Stacking of close-packed layers, with J₁, J₂, J₃, J₄ and J₅

An infinite stack of close-packed layers has each layer in position A, B or C, unlike the one below. Let σᵢ = +1 if the step to layer i is A→B, B→C or C→A, and −1 otherwise. The energy is the sum over i of w = −J₁σᵢ₋₁σᵢ − J₂σᵢ₋₂σᵢ − J₃σᵢ₋₃σᵢ − J₄σᵢ₋₄σᵢ − J₅σᵢ₋₅σᵢ. Bound the least energy per layer, E₀, over all sequences, for (J₁, J₂, J₃, J₄, J₅) = (8, 3, 4, −3, −5), (7, −7, −1, −1, −2) and (−3, −1, 3, −2, 3).

Call a layer h if its two neighbours have the same position, and c otherwise. Then σ changes sign exactly at the h layers, so the letters fix every term. A sequence is a walk v → v′ on 16 states, the last four symbols, and w(x) is the cost of appending x. For any function u, u(v′) − u(v) telescopes, so E₀ ≥ min [w + u(v′) − u(v)] over all steps. Any cycle's mean cost is an upper bound, and the best u reaches the minimum mean cycle.

For (8, 3, 4, −3, −5), no step is cheaper than appending c to chcc, so E₀ ≥ −8 − 3 − 4 − 3 − 5 = −23.

v | w(c) | w(h)
cccc | −7 | 7
ccch | −9 | 9
cchc | −15 | 15
cchh | −1 | 1
chcc | −23 | 23
chch | 7 | −7
chhc | 1 | −1
chhh | −17 | 17
hccc | −17 | 17
hcch | 1 | −1
hchc | −5 | 5
hchh | −11 | 11
hhcc | −13 | 13
hhch | −3 | 3
hhhc | −9 | 9
hhhh | −7 | 7

Write the state as abde, with c = +1 and h = −1. A linear program finds the best polynomial u of each degree.
Karp's algorithm finds the cycle (cccch) = 10H, which gives E₀ ≤ −57/5. Gaps are relative to the full range of the energy per layer, from the minimum to the maximum mean cycle, 98/5.
Degree 1, 4 coefficients: u = 2a + 7b + 8d + 6e gives E₀ ≥ −13, a gap of 8.2%.
Degree 2, 10 coefficients: u = (14a + 34b + 34d + 37e + 9bd + 9de)/5 gives E₀ ≥ −57/5. Then no excess Δ = w + u(v′) − u(v) + 57/5 is negative:

v | u | Δ(c) | Δ(h)
cccc | 137/5 | 22/5 | 0
ccch | 9 | 0 | 34/5
cchc | 33/5 | 0 | 58/5
cchh | −23/5 | 58/5 | 12/5
chcc | 51/5 | 0 | 138/5
chch | −41/5 | 138/5 | 12/5
chhc | −17/5 | 102/5 | 0
chhh | −73/5 | 0 | 114/5
hccc | 109/5 | 0 | 78/5
hcch | 17/5 | 78/5 | 12/5
hchc | 1 | 78/5 | 36/5
hchh | −51/5 | 36/5 | 18
hhcc | 23/5 | 78/5 | 116/5
hhch | −69/5 | 116/5 | 18
hhhc | −9 | 16 | 78/5
hhhh | −101/5 | 78/5 | 92/5

Δ vanishes along ccch → cchc → chcc → hccc → cccc → ccch, which repeats (cccch), the polytype 10H with layers ABCABCBACB, so E₀ = (J₃ + 3J₄ + 5J₅ − 3J₁ − J₂)/5 = −57/5. No other cycle ties. A cheapest fault, …(cccch) ccccch (cccch)…, pays 22/5 on cccc → cccc. Now vary J₃ alone. As E₀ is concave, certificates at the crossings and limits (not shown) prove the whole table.

a ground state | E₀ | range
(cch) = 6H | J₃ − 1 | J₃ ≤ −17
(ccch) = 8H | (J₃ − 19)/2 | −17 ≤ J₃ ≤ −9
(cccch) = 10H | (J₃ − 61)/5 | −9 ≤ J₃ ≤ 23/3
(c) = 3C | −3 − J₃ | J₃ ≥ 23/3

For (7, −7, −1, −1, −2), no step is cheaper than appending c to ccch, so E₀ ≥ −7 − 7 − 1 − 1 − 2 = −18.

v | w(c) | w(h)
cccc | 4 | −4
ccch | −18 | 18
cchc | −4 | 4
cchh | −10 | 10
chcc | −2 | 2
chch | −12 | 12
chhc | 2 | −2
chhh | −16 | 16
hccc | 0 | 0
hcch | −14 | 14
hchc | 0 | 0
hchh | −14 | 14
hhcc | 2 | −2
hhch | −16 | 16
hhhc | −2 | 2
hhhh | −12 | 12

Karp's algorithm finds the cycle (ch) = 4H, which gives E₀ ≤ −6. Gaps are relative to the full range, 18.
Degree 1, 4 coefficients: u = (5e − 2a − 2b − 4d)/2 gives E₀ ≥ −9, a gap of 17%.
Degree 2, 10 coefficients: u = (a + 2b + 4d + 9e − 4ab − ad − 6bd − 7de)/2 gives E₀ ≥ −6. Then no excess Δ = w + u(v′) − u(v) + 6 is negative:

v | u | Δ(c) | Δ(h)
cccc | −1 | 10 | 0
ccch | −3 | 0 | 20
cchc | 9 | 0 | 6
cchh | −7 | 8 | 12
chcc | 7 | 0 | 2
chch | 5 | 0 | 8
chhc | 5 | 6 | 0
chhh | −11 | 0 | 16
hccc | 3 | 2 | 0
hcch | 1 | 0 | 12
hchc | 11 | 2 | 0
hchh | −5 | 2 | 14
hhcc | 3 | 8 | 2
hhch | 1 | 0 | 16
hhhc | −1 | 8 | 10
hhhh | −17 | 10 | 18

Δ vanishes along chch → hchc → chch, which repeats (ch), the polytype 4H with layers ABCB, so E₀ = J₂ − J₄ = −6. The only other such cycle, (ccch) = 8H, shares no state with it, so there is no residual entropy. Now vary J₃ alone.

a ground state | E₀ | range
(cch) = 6H | (3J₃ − 13)/3 | J₃ ≤ −7/3
(ccch) = 8H | (J₃ − 11)/2 | −7/3 ≤ J₃ ≤ −1
(ch) = 4H | −6 | −1 ≤ J₃ ≤ 7/3
(chchh) = 10H | (−23 − 3J₃)/5 | 7/3 ≤ J₃ ≤ 9
(chh) = 9R | −1 − J₃ | J₃ ≥ 9

For (−3, −1, 3, −2, 3), no step is cheaper than appending h to hhhc, so E₀ ≥ −3 − 1 − 3 − 2 − 3 = −12.

v | w(c) | w(h)
cccc | 0 | 0
ccch | 6 | −6
cchc | 8 | −8
cchh | −2 | 2
chcc | 2 | −2
chch | 4 | −4
chhc | 6 | −6
chhh | 0 | 0
hccc | 6 | −6
hcch | 0 | 0
hchc | 2 | −2
hchh | 4 | −4
hhcc | −4 | 4
hhch | 10 | −10
hhhc | 12 | −12
hhhh | −6 | 6

Karp's algorithm finds the cycle (chhh) = 8H, which gives E₀ ≤ −13/2. Gaps are relative to the full range, 25/2.
Degree 1, 4 coefficients: u = 2b + d − e gives E₀ ≥ −8, a gap of 12%.
Degree 2, 10 coefficients: u = (10a + 5b + 5d − 2e − 14ab − 15bd)/8 gives E₀ ≥ −13/2. Then no excess Δ = w + u(v′) − u(v) + 13/2 is negative:

v | u | Δ(c) | Δ(h)
cccc | −11/8 | 13/2 | 7
ccch | −7/8 | 29/2 | 3
cchc | 9/8 | 18 | 5/2
cchh | 13/8 | 5/2 | 7
chcc | 37/8 | 7/2 | 0
chch | 41/8 | 15/2 | 0
chhc | −3/8 | 23/2 | 0
chhh | 1/8 | 0 | 1/2
hccc | −3/8 | 23/2 | 0
hcch | 1/8 | 15/2 | 8
hchc | 17/8 | 11 | 15/2
hchh | 21/8 | 15/2 | 0
hhcc | −11/8 | 7/2 | 12
hhch | −7/8 | 39/2 | 0
hhhc | −51/8 | 47/2 | 0
hhhh | −47/8 | 0 | 25/2

Δ vanishes along chhh → hhhc → hhch → hchh → chhh, which repeats (chhh), the polytype 8H with layers ABCBCBAB, so E₀ = (J₁ − J₃ + 2J₄ − J₅)/2 = −13/2. No other cycle ties. A cheapest fault, …(chhh) hchhh (chhh)…, pays 1/2 on chhh → hhhh. Now vary J₃ alone.

a ground state | E₀ | range
(cch) = 6H | J₃ − 1 | J₃ ≤ −4
(chhhh) = 15R | (−29 − J₃)/5 | −4 ≤ J₃ ≤ 8/3
(chhh) = 8H | (−10 − J₃)/2 | 8/3 ≤ J₃ ≤ 8
(chh) = 9R | −1 − J₃ | J₃ ≥ 8